Handy–Bessis bounds for the potential −3/r + r (four dimensions, ℓ = 1)

A particle in four dimensions has H = p² + V(r), with V = −3/r + r and ħ = 2m = 1. Its angular momentum is ℓ = 1. Bound the lowest level of this sector, E₀.

Bounds, including derived ones, are rounded outwards (lower ones down, upper ones up). Widths and widening factors come from the printed numbers.

The reduced radial function u obeys −u″ + Uu = Eu, with U = 3.75r⁻² − 3r⁻¹ + r, and vanishes at the origin like r^(5/2). The lowest state has no node, so μₜ = ∫rᵗ Gu dr, with G = r^(5/2), are the moments of a positive measure. For a test function Gh, (H − E)Gh = GR with
  R = −h″ − 5r⁻¹h′ + (r − 3r⁻¹ − E)h.
At E = E₀, ∫GRu dr = 0. Taking h = rᵗ gives
  μₜ₊₁ − Eμₜ − 3μₜ₋₁ − t(t + 4)μₜ₋₂ = 0
With μ₀ = 1, in terms of E and μ₁,
  μ₋₁ = (−E + μ₁)/3
  μ₂ = (9 − 5E + 5μ₁ + 3Eμ₁)/3
  μ₃ = (36 + 9E − 5E² + 9μ₁ + 5Eμ₁ + 3E²μ₁)/3
  μ₄ = (27 + 21E + 9E² − 5E³ + 78μ₁ + 18Eμ₁ + 5E²μ₁ + 3E³μ₁)/3
  μ₅ = (396 − 106E + 6E² + 9E³ − 5E⁴ + 187μ₁ + 189Eμ₁ + 27E²μ₁ + 5E³μ₁ + 3E⁴μ₁)/3

Their Hankel matrix must be positive, also when weighted by r⁻¹. For instance,
  μ₂ − μ₁² = (9 − 5E + 5μ₁ + 3Eμ₁ − 3μ₁²)/3 ≥ 0
  μ₁μ₃ − μ₂² = (−81 + 90E − 25E² + 18μ₁ + 23Eμ₁ + 15E²μ₁ + 2μ₁² − 15Eμ₁²)/9 ≥ 0
Where that fails, some h has R > 0, which the integral above forbids at E₀. At E = 2.1,
  h = r⁵ + 500r⁴ − 9000r³ + 62000r² − 194500r + 237000
  h′ = 5r⁴ + 2000r³ − 27000r² + 124000r − 194500
  h″ = 20r³ + 6000r² − 54000r + 124000
  R = r⁶ + 497.9r⁵ − 10053r⁴ + 79355r³ − 313700r² + 648450r − 658200 + 261500r⁻¹
R is positive for r > 0, with minimum 370 at r ≈ 3.47. As h > 0 too, the local energy E + R/h exceeds E, and E₀ > 2.1 (Barta).
At E = 2.7,
  h = r⁷ + 1000r⁶ − 24000r⁵ + 216000r⁴ − 830000r³ + 620000r² + 4270000r − 8700000
  h′ = 7r⁶ + 6000r⁵ − 120000r⁴ + 864000r³ − 2490000r² + 1240000r + 4270000
  h″ = 42r⁵ + 30000r⁴ − 480000r³ + 2592000r² − 4980000r + 1240000
  R = r⁸ + 997.3r⁷ − 26703r⁶ + 277723r⁵ − 1401200r⁴ + 3293000r³ − 1826000r² − 4659000r + 3240000 + 4750000r⁻¹
R is positive for r > 0, with minimum 7500 at r ≈ 2.60. Here h changes sign at r ≈ 3.92. Kept only where h < 0, so that hR < 0, the test function is a trial state of energy below E, so E₀ < 2.7.
The table has the best bounds found as more moments are used, each with an exactly checked h. Diagonalization guides the search for E. The interval's width is relative to the first excitation energy in this sector, E₁ − E₀ ≈ 1.73.

moments up to | matrix size | E₀ | width | seconds
r² | 2 | none | — | 0.02
r⁴ | 3 | [0.32, 3.49] | 1.8 | 0.04
r⁶ | 4 | [2.18, 3.32] | 0.66 | 0.04
r⁸ | 5 | [2.320, 2.59] | 0.16 | 0.04
r¹⁰ | 6 | [2.350, 2.370] | 0.012 | 0.06
r¹² | 7 | [2.352, 2.3590] | 0.0040 | 0.07
r¹⁴ | 8 | [2.35707, 2.35769] | 3.6×10⁻⁴ | 0.07
r¹⁶ | 9 | [2.357513, 2.35769] | 1.0×10⁻⁴ | 0.09
r²⁰ | 11 | [2.3575510, 2.3575547] | 2.1×10⁻⁶ | 0.1
r²⁴ | 13 | [2.35755369, 2.35755377] | 4.6×10⁻⁸ | 0.2

With moments up to r¹⁰: leaving out the matrix weighted by r⁻¹ widens the interval to [2.350, 2.42], by a factor of 3.5. Any positive factor may multiply both the measure and the test function, which changes the recursion. With moments up to r¹⁰, and factors scaled to the diagonalized state's size:

factor | E₀ | width
exp(−0.6r) | [2.3565, 2.3585] | 0.0012
exp(−1.5r) | [2.35737, 2.357596] | 1.3×10⁻⁴
exp(−4r) | [2.28, 2.376] | 0.055

With the factor exp(−1.5r),
  R = −h″ + (3 − 5r⁻¹)h′ + (r − 2.25 + 4.5r⁻¹ − E)h
  μₜ₊₁ − [2.25 + E]μₜ + 1.5(2t + 3)μₜ₋₁ − t(t + 4)μₜ₋₂ = 0
At E = 2.35,
  h = r⁵ + 100r⁴ − 1030r³ + 2100r² + 2760r + 4750
  h′ = 5r⁴ + 400r³ − 3090r² + 4200r + 2760
  h″ = 20r³ + 1200r² − 6180r + 4200
  R = r⁶ + 95.4r⁵ − 1470.5r⁴ + 8443r³ − 24005r² + 35734r − 26350 + 7575r⁻¹
R is positive for r > 0, with minimum 7.4 at r ≈ 2.22. Also h > 0, so E₀ > 2.35.
At E = 2.39,
  h = r⁵ − 30r⁴ + 300r³ − 500r² − 1440r − 1560
  h′ = 5r⁴ − 120r³ + 900r² − 1000r − 1440
  h″ = 20r³ − 360r² + 1800r − 1000
  R = r⁶ − 34.64r⁵ + 458.7r⁴ − 2432r³ + 5890r² − 6428.4r + 2438.4 + 180r⁻¹
R is positive for r > 0, with minimum 8.0 at r ≈ 2.81. Here h changes sign at r ≈ 4.85, so E₀ < 2.39.

moments up to | E₀ with this factor | width | seconds
r² | ≥ 2.11 | — | 0.02
r⁴ | [2.18, 2.42] | 0.14 | 0.03
r⁶ | [2.351, 2.379] | 0.016 | 0.04
r⁸ | [2.3563, 2.3584] | 0.0012 | 0.05
r¹⁰ | [2.35737, 2.357596] | 1.3×10⁻⁴ | 0.05
r¹² | [2.3575515, 2.357578] | 1.5×10⁻⁵ | 0.07
r¹⁴ | [2.3575519, 2.35755414] | 1.3×10⁻⁶ | 0.08
r¹⁶ | [2.35755367, 2.35755380] | 7.5×10⁻⁸ | 0.1

Together, these bounds put E₀ in [2.35755369, 2.35755377]. E₀ is concave in the coefficient of r in V, with slope ⟨r⟩. The same method gives E₀ ≥ 2.2298236 at 0.94 and E₀ ≥ 2.4832541 at 1.06. The chords to E₀ ≤ 2.35755377 at 1 put ⟨r⟩ in [2.095, 2.129], and diagonalization gives 2.112.

Perturbation theory about the Coulomb potential −7.5/r, whose lowest state is r^(5/2) exp(−1.5r), multiplies that state by 1 + h₁ + h₂ + …, with
  h₁ = (27r − 5r²)/30
  h₂ = (5641r² − 2230r³ + 225r⁴)/16200
Its partial sums, of the terms as rounded, compare with the best bounds on E₀ as follows.

order | energy term | sum | (sum − nearer bound)/(E₁ − E₀)
0 and 1 | 2.45 | 2.4500 | 0.053
2 | −347/2700 ≈ −0.1285 | 2.3215 | −0.021
3 | 314/6075 ≈ 0.0517 | 2.3732 | 0.0090
4 | ≈ −0.0256 | 2.3476 | −0.0058
5 | ≈ 0.0237 | 2.3713 | 0.0079
6 | ≈ −0.0425 | 2.3288 | −0.017

Let E* be the lowest level for ℓ = 2. With test functions r^(7/2) exp(−1.5r) h,
  R = −h″ + (3 − 7r⁻¹)h′ + (r − 2.25 + 7.5r⁻¹ − E)h
  μₜ₊₁ − [2.25 + E]μₜ + 1.5(2t + 5)μₜ₋₁ − t(t + 6)μₜ₋₂ = 0
  μ₋₁ = (9 + 4E − 4μ₁)/30
  μ₂ = (−504 + 56E + 79μ₁ + 60Eμ₁)/60
  μ₃ = (−696 − 1512E + 224E² − 2529μ₁ + 856Eμ₁ + 240E²μ₁)/240
At E = 3.53,
  h = r⁵ + 40r⁴ − 560r³ + 1800r² − 150r + 2200
  h′ = 5r⁴ + 160r³ − 1680r² + 3600r − 150
  h″ = 20r³ + 480r² − 3360r + 3600
  R = r⁶ + 34.22r⁵ − 768.7r⁴ + 5761.8r³ − 21394r² + 42487r − 43091 + 17550r⁻¹
R is positive for r > 0, with minimum 17 at r ≈ 2.73. Also h > 0, so E* > 3.53.
At E = 3.64,
  h = r³ + 10r² − 90r + 30
  h′ = 3r² + 20r − 90
  h″ = 6r + 20
  R = r⁴ + 4.11r³ − 132.4r² + 668.1r − 1281.7 + 855r⁻¹
R is positive for r > 0, with minimum 0.95 at r ≈ 1.90. Here h changes sign at r ≈ 0.347 and 5.46, so E* < 3.64.
Moments up to r¹⁶ put E* in [3.54262988, 3.54263025], and E* − E₀ in [1.18507611, 1.18507656].